Ground-state bootstrap of an anharmonic well in a magnetic field

A spinless particle of unit mass and charge moves in ℝ³, with ħ = 1, in a uniform field B = 2 along z. H = ½(p − A)² + V, with A = ½B(−y, x, 0) and
  V = −(x² + y² + z²) + 0.1(x² + y² + z²)².
Bound the ground energy E₀ on both sides.

Bounds, including those on V and trial energies, are rounded outwards (lower ones down, upper ones up). Widths, growth factors and percentages come from the printed numbers, and keep two significant digits.

Expanded,
  H = 0.5p_x² + 0.5p_y² + 0.5p_z² − xp_y + yp_x + 0.1x⁴ + 0.2x²y² + 0.2x²z² + 0.1y⁴ + 0.2y²z² + 0.1z⁴ − 0.5x² − 0.5y² − z².
Means are averaged over the symmetries z → −z; (x, y) → (−x, −y); y → −y with complex conjugation; (x, y) → (y, −x). H also conserves xp_y − yp_x. The equations of motion are
  i[H, x] = p_x + y
  i[H, y] = p_y − x
  i[H, z] = p_z
  i[H, p_x] = p_y − 0.4x³ − 0.4xy² − 0.4xz² + x
  i[H, p_y] = −p_x − 0.4x²y − 0.4y³ − 0.4yz² + y
  i[H, p_z] = −0.4x²z − 0.4y²z − 0.4z³ + 2z
and stationarity gives
  O = xp_x: ⟨p_x²⟩ + ⟨xp_y⟩ + ⟨yp_x⟩ − 0.4⟨x⁴⟩ − 0.4⟨x²y²⟩ − 0.4⟨x²z²⟩ + ⟨x²⟩ = 0
  O = yp_y: ⟨p_y²⟩ − ⟨xp_y⟩ − ⟨yp_x⟩ − 0.4⟨x²y²⟩ − 0.4⟨y⁴⟩ − 0.4⟨y²z²⟩ + ⟨y²⟩ = 0
  O = zp_z: ⟨p_z²⟩ − 0.4⟨x²z²⟩ − 0.4⟨y²z²⟩ − 0.4⟨z⁴⟩ + 2⟨z²⟩ = 0
No operator lowers the ground energy, so ⟨O†[H, O]⟩ ≥ 0:
  O = x − iy: −⟨xp_y⟩ + ⟨yp_x⟩ + ⟨x²⟩ + ⟨y²⟩ + 1 ≥ 0
  O = p_x + ip_y: −⟨p_x²⟩ − ⟨p_y²⟩ + 0.4⟨x³p_y⟩ − 0.4⟨x²yp_x⟩ + 0.4⟨xy²p_y⟩ + 0.4⟨xz²p_y⟩ − 0.4⟨y³p_x⟩ − 0.4⟨yz²p_x⟩ − ⟨xp_y⟩ + ⟨yp_x⟩ + 0.8⟨x²⟩ + 0.8⟨y²⟩ + 0.4⟨z²⟩ − 1 ≥ 0
  O = p_x − ip_y: ⟨p_x²⟩ + ⟨p_y²⟩ − 0.4⟨x³p_y⟩ + 0.4⟨x²yp_x⟩ − 0.4⟨xy²p_y⟩ − 0.4⟨xz²p_y⟩ + 0.4⟨y³p_x⟩ + 0.4⟨yz²p_x⟩ + ⟨xp_y⟩ − ⟨yp_x⟩ + 0.8⟨x²⟩ + 0.8⟨y²⟩ + 0.4⟨z²⟩ − 1 ≥ 0
  O = p_x − ix: −⟨p_x²⟩ + ⟨xp_y⟩ − ⟨yp_x⟩ − 0.4⟨x⁴⟩ − 0.4⟨x²y²⟩ − 0.4⟨x²z²⟩ + 1.6⟨x²⟩ + 0.2⟨y²⟩ + 0.2⟨z²⟩ ≥ 0
  O = p_z − iz: −⟨p_z²⟩ − 0.4⟨x²z²⟩ − 0.4⟨y²z²⟩ − 0.4⟨z⁴⟩ + 0.2⟨x²⟩ + 0.2⟨y²⟩ + 2.6⟨z²⟩ − 0.5 ≥ 0
Products of x and p are Weyl-ordered.

The lowest Landau level and V ≥ −2.501, which a sum of squares proves, give E₀ ≥ −1.501. With mixed moments, H equals −1.5 + Σ v†Gv, where the positive pivots of G's Gaussian elimination show that it is a sum of squares:
  v = (x² + y² + z², 1), G = [0.1, −0.505; −0.505, 2.5717], pivots ≈ 0.10, 0.021
    v†Gv = 0.1x⁴ + 0.2x²y² + 0.2x²z² + 0.1y⁴ + 0.2y²z² + 0.1z⁴ − 1.01x² − 1.01y² − 1.01z² + 2.5717
  v = (p_y, ip_x, iy, x), G = [0.5, −0.495, −0.503, −0.5; −0.495, 0.5, 0.5, 0.503; −0.503, 0.5, 0.51, 0.504; −0.5, 0.503, 0.504, 0.51], pivots ≈ 0.50, 0.010, 0.0036, 0.0035
    v†Gv = 0.5p_x² + 0.5p_y² − xp_y + yp_x + 0.51x² + 0.51y² − 1.006
  v = (ip_z, z), G = [0.5, 0.0657; 0.0657, 0.01], pivots ≈ 0.50, 0.0014
    v†Gv = 0.5p_z² + 0.01z² − 0.0657
So E₀ ≥ −1.5.

By themselves, squares O†O with O above weight 2 add nothing, since their leading terms can't cancel. They count in the rows that impose both ⟨O†O⟩ ≥ 0 and ⟨O†[H, O]⟩ ≥ 0. The weights are 1 for x, y and z and 2 for each momentum. The table has the least and greatest ⟨H⟩ that the constraints allow, for all O up to a weight, from exactly checked semidefinite duals. The width between them is relative to E₀ − min V ≈ 1.57.

constraints | free moments | lower | upper | width | seconds
squares only | 9 | −1.47 | none | — | 0.07
both, weight 2 | 9 | −1.47 | −0.35 | 0.71 | 0.2
both, weight 3 | 22 | −0.954 | −0.37 | 0.37 | 0.3
both, weight 4 | 44 | −0.93394 | −0.67 | 0.17 | 1
both, weight 5 | 83 | −0.93384 | −0.917 | 0.011 | 9
both, weight 6 | 142 | −0.93384 | −0.9234 | 0.0066 | 81

A trial state with 24 oscillator states a mode gives E₀ ≤ −0.93304. With constraints left out at weight 5, each bound's distance from the opposite end of the best interval, [−0.93384, −0.93304], grows by the factor in brackets:

restriction | lower | upper
momenta appear in no product | −1.12 (×230) | −0.37 (×33)
no product of two momenta | −0.93391 (×1.1) | −0.74 (×12)
no O above weight 2 mixes variables | −1.011 (×97) | −0.51 (×25)
⟨O†[H, O]⟩ ≥ 0 only to weight 4, stationarity kept | −0.93394 (×1.1) | −0.67 (×16)
⟨O†O⟩ only to weight 4 | −0.93385 (×1.0) | −0.897 (×2.2)

With ⟨H⟩ at most the trial state's energy, the constraints bound other means, beside uncertified values.

mean of | certified at weight 5 | an optimum with squares only
L = xp_y − yp_x | [2.72, 3.01] | 0 within 10⁻⁴
x² + y² | [3.58, 3.77] | 0.99
(x² + y²)² | [15.5, 17.0] | 3.16

The trial states (x + iy)ᵐ exp(−(x² + y²)/4v − z²/4.4) have energies
  m = 0: 0.25/v − 6857/11000 − 0.56v + 0.8v² ≤ −0.266 at v = 0.68
  m = 1: 0.5/v − 17857/11000 − 1.12v + 2.4v² ≤ −0.605 at v = 0.56
  m = 2: 0.75/v − 28857/11000 − 1.68v + 4.8v² ≤ −0.763 at v = 0.49
  m = 3: 1/v − 39857/11000 − 2.24v + 8v² ≤ −0.789 at v = 0.45
  m = 4: 1.25/v − 50857/11000 − 2.8v + 12v² ≤ −0.706 at v = 0.42
At B = 0, weight 5 and a trial state put the ground energy in [−1.550389, −1.550347], so the diamagnetic shift is in [0.616507, 0.617349]. Keeping the zero-field state adds B²⟨x² + y²⟩/8 ≈ 1.496, which is 140% above the shift's upper bound. In other fields, at weight 5:

B | E₀ | ⟨xp_y − yp_x⟩
1 | [−1.309, −1.281] | [0.71, 1.51]
3 | [−0.508, −0.496] | [4.3, 5.4]
4 | [−0.0535, −0.0458] | [6.4, 7.5]